Casimir bounds for spins 5/2 on a centred wheel with 11 spokes

All 12 sites have spin s = 5/2. H = Σ J Sᵢ·Sⱼ over 22 bonds:
J = 3 on 1–12, 2–12, 3–12, 4–12, 5–12, 6–12, 7–12, 8–12, 9–12, 10–12, 11–12
J = 1 on 1–2, 1–11, 2–3, 3–4, 4–5, 5–6, 6–7, 7–8, 8–9, 9–10, 10–11
Bound E₀, the lowest of its 2.2×10⁹ energies, by splitting H into solvable pieces.

Bounds are rounded outwards (lower ones down, upper ones up). Gaps, the slack and its shares come from the printed numbers.

If H is a sum of pieces, E₀ is at least the sum of their lowest eigenvalues. S(A) sums the spins on the sites A, so S(A)² = Σ s(s+1) + 2Σ Sᵢ·Sⱼ. Two such spins of sizes a and b, coupled to c (written a ⊗ b → c), have S(A)·S(B) = [c(c+1) − a(a+1) − b(b+1)]/2. Images are under the 22 symmetries generated by (2 11)(3 10)(4 9)(5 8)(6 7) and (1 2 3 4 5 6 7 8 9 10 11).

Minimizing each bond, E₀ ≥ −11×(5/2)×(5/2 + 1) − 11×3×(5/2)×(5/2 + 1) = −385. That would need S₁₂·S(1…11) = −11×8.75 = −96.25, below its minimum −71.25.

A star is a site with some of its neighbours. A linear program shares the couplings among stars:
  2.5 S₁₂·S(1…11) ≥ −2.5×(5/2)×(55/2 + 1) = −178.125
  0.5 S₁·S(2,11,12) ≥ −0.5×(5/2)×(15/2 + 1) = −10.625 [11 images]
Pairs in several pieces get their full J: 2×0.5 = 1 on 1–2; 2.5 + 0.5 = 3 on 1–12 (and pairs equivalent by symmetry). So E₀ ≥ −178.125 − 11×10.625 = −295. No weights do better: ⟨Sᵢ·Sⱼ⟩ = −325/44 on 1–2, 1–11, 2–3, 3–4, 4–5, 5–6, 6–7, 7–8, 8–9, 9–10, 10–11; −285/44 on 1–12, 2–12, 3–12, 4–12, 5–12, 6–12, 7–12, 8–12, 9–12, 10–12, 11–12 obeys all such inequalities at this energy. But it makes S(1,2,12)² = 26.25 + 2×(−325/44 − 2×285/44) = −635/44, below its minimum 0.75.

Adding triangles:
  S₁₂·S(1…11) ≥ −(5/2)×(55/2 + 1) = −71.25
  0.5 S(1,2,12)² ≥ 0.5×(1/2)×(3/2) = 0.375 [11 images]
Pairs in several pieces get their full J: 3×1 = 3 on 1–12 (and pairs equivalent by symmetry). Subtract the squares' s(s+1) terms, 16.5×8.75 = 144.375. So E₀ ≥ −71.25 + 11×0.375 − 144.375 = −211.5. Bicliques such as S(1,3)·S(2,12) gain nothing.

S(A)², S(B)² and S(A)·S(B) commute, so mixed pieces are solvable too, bonded or not:
  (141/50) S₁₂·S(1…11) + (19/100) S(1…11)² is least at 5/2 ⊗ 37/2 → 16: (141/50)×(−195/4) + (19/100)×(1443/4) = −27573/400
  −(1/50) S₁·S(3,4,9,10,12) + (1/200) S(3,4,9,10,12)² is least at 5/2 ⊗ 9/2 → 7: −(1/50)×(45/4) + (1/200)×(99/4) = −81/800 [11 images]
  −(2/25) S₁·S(3,6,7,10,12) + (3/200) S(3,6,7,10,12)² is least at 5/2 ⊗ 13/2 → 9: −(2/25)×(65/4) + (3/200)×(195/4) = −91/160 [11 images]
  −(9/100) S(1,2)·S(3,4,5,6) + (3/40) S(1,2)² + (1/50) S(3,4,5,6)² is least at 5 ⊗ 10 → 15: −(9/100)×50 + (3/40)×30 + (1/50)×110 = −1/20 [22 images]
  −(3/100) S(1,2)·S(4,5,6,12) + (1/100) S(1,2)² + (1/50) S(4,5,6,12)² is least at 0 ⊗ 0 → 0: −(3/100)×0 + (1/100)×0 + (1/50)×0 = 0 [22 images]
  (1/100) S₁·S₂ ≥ −(1/100)×(5/2)×(5/2 + 1) = −7/80; likewise S₁·S₁₁, S₂·S₃, S₃·S₄, S₄·S₅, S₅·S₆, S₆·S₇, S₇·S₈, S₈·S₉, S₉·S₁₀ and S₁₀·S₁₁
  −(1/100) S₁·S₆ ≥ −(1/100)×(5/2)×(5/2) = −1/16; likewise S₁·S₇, S₂·S₇, S₂·S₈, S₃·S₈, S₃·S₉, S₄·S₉, S₄·S₁₀, S₅·S₁₀, S₅·S₁₁ and S₆·S₁₁
Pairs in several pieces get their full J: 19/50 + 2×3/20 + 10×1/25 + 3/100 + 2×1/50 + 3×1/100 − 2×9/100 = 1 on 1–2; 19/50 + 6×1/25 − 2×1/50 − 2×3/100 − 2×2/25 − 4×9/100 = 0 on 1–3; 19/50 + 2×1/25 + 2×3/100 − 2×1/50 − 4×3/100 − 4×9/100 = 0 on 1–4; 19/50 + 3×3/100 + 1/100 − 4×3/100 − 4×9/100 = 0 on 1–5; 19/50 + 3×1/100 − 1/100 − 2×3/100 − 2×2/25 − 2×9/100 = 0 on 1–6; 141/50 + 6×1/25 + 4×3/100 + 4×1/100 − 1/50 − 4×3/100 − 2/25 = 3 on 1–12 (and pairs equivalent by symmetry). Subtract the squares' s(s+1) terms, (209/20)×(35/4) = 1463/16. So E₀ ≥ −27573/400 − 11×81/800 − 11×91/160 − 22×1/20 − 11×7/80 − 11×1/16 − 1463/16 = −17049/100.

Any state's mean energy bounds E₀ from above. A collinear state with 12 down frustrates 1–2, 1–11, 2–3, 3–4, 4–5, 5–6, 6–7, 7–8, 8–9, 9–10, 10–11 and gives −11×18.75 + 11×6.25 = −137.5. In a coupled state Sᵢ acts as gᵢS(A) (projection theorem), with g = 1 at first. Joining A to B adds the energy K times the product S(A)·S(B), where K = Σ J gᵢgⱼ over the bonds between them:
  Align S(1,3,6,8,10) to 25/2: g = 1/5.
  Align S(2,5,7,9,11) to 25/2: g = 1/5.
  S(1,3,6,8,10) with S(2,5,7,9,11), 25/2 ⊗ 25/2 → 19: product (380 − 168.75 − 168.75)/2 = 21.25, K = 9×1×(1/5)×(1/5) = 0.36, energy 7.65; g scales by 1/2 and 1/2.
  S(1,2,3,5…11) with S₄, 19 ⊗ 5/2 → 43/2: product (483.75 − 380 − 8.75)/2 = 47.5, K = 2×1×(1/10) = 0.2, energy 9.5; g scales by (380 + 47.5)/483.75 = 38/43 and 5/43.
  S(1…11) with S₁₂, 43/2 ⊗ 5/2 → 19: product (380 − 483.75 − 8.75)/2 = −56.25, K = 10×3×(19/215) + 3×(5/43) = 3, energy −168.75.
So E₀ ≤ 7.65 + 9.5 − 168.75 = −151.6, with S = 19.

method | certified E₀ | relative gap to −154.78
22 bonds | ≥ −385.00 | 149%
+ 2080 stars | ≥ −295.00 | 91%
+ 11 triangles | ≥ −211.50 | 37%
+ 11 bicliques | ≥ −211.50 | 37%
89 pieces as above | ≥ −170.49 | 10%
best mixed pieces found on pairs, ≤ 6 connected sites, stars or bicliques (0.1 s) | ≥ −167.34 | 8.1%
SDP, ⟨O†O⟩ ≥ 0 for O linear in the spins (6 moments, <0.1 s) | ≥ −202.88 | 31%
SDP, O quadratic (132 moments, 0.2 s) | ≥ −156.87 | 1.4%
collinear | ≤ −137.50 | 11%
coupled | ≤ −151.60 | 2.1%
matrix-product state (80 multiplets kept, S = 17, 6 s) | ≤ −154.78 | 0

Uncertified ⟨Sᵢ·Sⱼ⟩, averaged over images, in the matrix-product state (coupled state in brackets): −0.09 (1.56) on 1–2, −4.66 (−5.11) on 1–12. The last split's slack, −154.78 + 170.49 = 15.71, divides among its pieces by how far their means in that state (from unrounded correlations) exceed their minima:
piece | mean | minimum | share with images
−0.09 S(1,2)·S(3,4,5,6) + 0.075 S(1,2)² + 0.02 S(3,4,5,6)² | 0.242 | −0.05 | 41%
−0.03 S(1,2)·S(4,5,6,12) + 0.01 S(1,2)² + 0.02 S(4,5,6,12)² | 0.228 | 0 | 32%
−0.08 S₁·S(3,6,7,10,12) + 0.015 S(3,6,7,10,12)² | −0.41 | −91/160 | 11%
0.01 S₁·S₂ | −0.001 | −0.0875 | 6%
−0.02 S₁·S(3,4,9,10,12) + 0.005 S(3,4,9,10,12)² | −0.026 | −81/800 | 5%
−0.01 S₁·S₆ | −0.027 | −0.0625 | 2%
2.82 S₁₂·S(1…11) + 0.19 S(1…11)² | −68.57 | −68.9325 | 2%
Rounding makes the shares total 99%.